Effective mass along ∇x from the ground state's density, in a simple cubic lattice with space group Pm3̄m

In the infinite continuum, H = −∇² + (∇²√ρ)/√ρ has ground state √ρ, where

ρ = 1 − 0.3 C₁ + 0.15 C₂
C₁ = cos x + cos y + cos z
C₂ = cos(x + y) + cos(x − y) + cyclic

For small k along ∇x the lowest band is φ|k|². Bound φ = m/m*, which is also a mean-field condensate's superfluid fraction at this density. “+ cyclic” adds the two images, under x → y → z → x, of all the terms before it in its sum.

Bounds are rounded outwards (lower ones down, upper ones up). Percentages come from the printed numbers.

For periodic u, the state √ρ exp(iκ(x + u)) has energy κ²J, where J = ⟨ρ|∇(x + u)|²⟩ is a mean over the cell. The best u is exact to order κ², so φ = min J. Subdivision and a term-by-term estimate prove 0.39 ≤ ρ ≤ 2.8, so φ ≥ 0.39. By Cauchy–Schwarz, any conserved current also gives a lower bound. A uniform one gives φ ≥ 1/⟨1/ρ⟩ ≥ 0.85, and straight streamlines (Leggett) the mean of each line's harmonic mean, φ ≥ 0.92. At fixed x, ρ averages to 1 − 0.3 cos x, so the best u(x) gives the harmonic mean of that, φ ≤ 0.954.

Any u has a residual r = ∇·ρ∇(x + u), and correcting it would lower J by exactly ⟨r (−∇·ρ∇)⁻¹ r⟩. Replacing ρ there by its extremes puts the minimum between J − R/0.39 and J − R/2.8, where R = ⟨r (−∇²)⁻¹ r⟩. These nine waves are needed, with −∇²f = tf:

wave | t | mean square
f₁ = sin x | 1 | 1/2
f₂ = sin x cos y + sin x cos z | 2 | 1/2
f₃ = sin x cos y cos z | 3 | 1/8
f₄ = sin 2x | 4 | 1/2
f₅ = sin 2x cos y + sin 2x cos z | 5 | 1/2
f₆ = sin x cos 2y + sin x cos 2z | 5 | 1/2
f₇ = sin 2x cos y cos z | 6 | 1/8
f₈ = sin x cos 2y cos z + sin x cos y cos 2z | 6 | 1/4
f₉ = sin 2x cos 2y + sin 2x cos 2z | 8 | 1/2

∇x·∇C₁ = −f₁ and ∇x·∇C₂ = −2 f₂. So u = 0 has r = 0.3 f₁ − 0.3 f₂ and R = 0.3²×(1/2)/1 + 0.3²×(1/2)/2 ≈ 0.06750, giving 0.826 ≤ φ ≤ 0.976, which gains nothing from below. Next vary u in f₁ and f₂.

−∇·(C₁∇f₁) = f₂ + f₄
−∇·(C₂∇f₁) = 2 f₃ + 2 f₅
−∇·(C₁∇f₂) = f₁ + 4 f₃ + (3/2) f₅ + (3/2) f₆
−∇·(C₂∇f₂) = f₂ + 2 f₄ + 6 f₇ + 3 f₈ + 2 f₉

With coefficients c₁ and c₂, J = 1 − 0.3 c₁ + 0.3 c₂ + 0.5 c₁² − 0.3 c₁c₂ + 1.075 c₂². Near its minimum, u = 0.27 f₁ − 0.1 f₂ has J ≈ 0.9443 and
r = −0.004 f₂ − 0.201 f₃ + 0.111 f₄ − 0.126 f₅ − 0.045 f₆ + 0.09 f₇ + 0.045 f₈ + 0.03 f₉.
Then R ≈ 0.00533 (its largest parts being 32% from f₃, 30% from f₅ and 29% from f₄), so 0.930 ≤ φ ≤ 0.943. The best u has the symmetry of ∇x·∇ρ, and all such waves up to a cutoff give:

symmetrized waves in u | J ≤ | φ ≥ | φ ≤ | width/(1 − φ) | time
2 with t ≤ 2 | 0.945 | 0.930 | 0.943 | 22% | 7 ms
6 with t ≤ 5 | 0.93999 | 0.93930 | 0.93989 | 0.98% | 0.8 ms
14 with t ≤ 10 | 0.939759 | 0.939707 | 0.939751 | 0.073% | 0.7 ms
32 with t ≤ 19 | 0.9397423 | 0.9397389 | 0.9397418 | 0.0048% | 1 ms
72 with t ≤ 35 | 0.93974108 | 0.93974097 | 0.93974106 | 0.00015% | 3 ms

So 1.06412291 ≤ m*/m ≤ 1.06412303. Second order in ρ − 1 gives 1 − 0.06750, which is provably too low, by about 12% of 1 − φ.

Changing the modulation gives:

ρ | second order | certified φ
1 − 0.15 C₁ + 0.075 C₂ | 0.9831 | [0.9844, 0.9845]
1 + 0.15 C₁ − 0.075 C₂ | 0.9831 | [0.9796, 0.9797]
1 + 0.15 C₂ | 0.9775 | [0.9783, 0.9784]
1 − 0.3 C₁ | 0.9550 | [0.9510, 0.9511]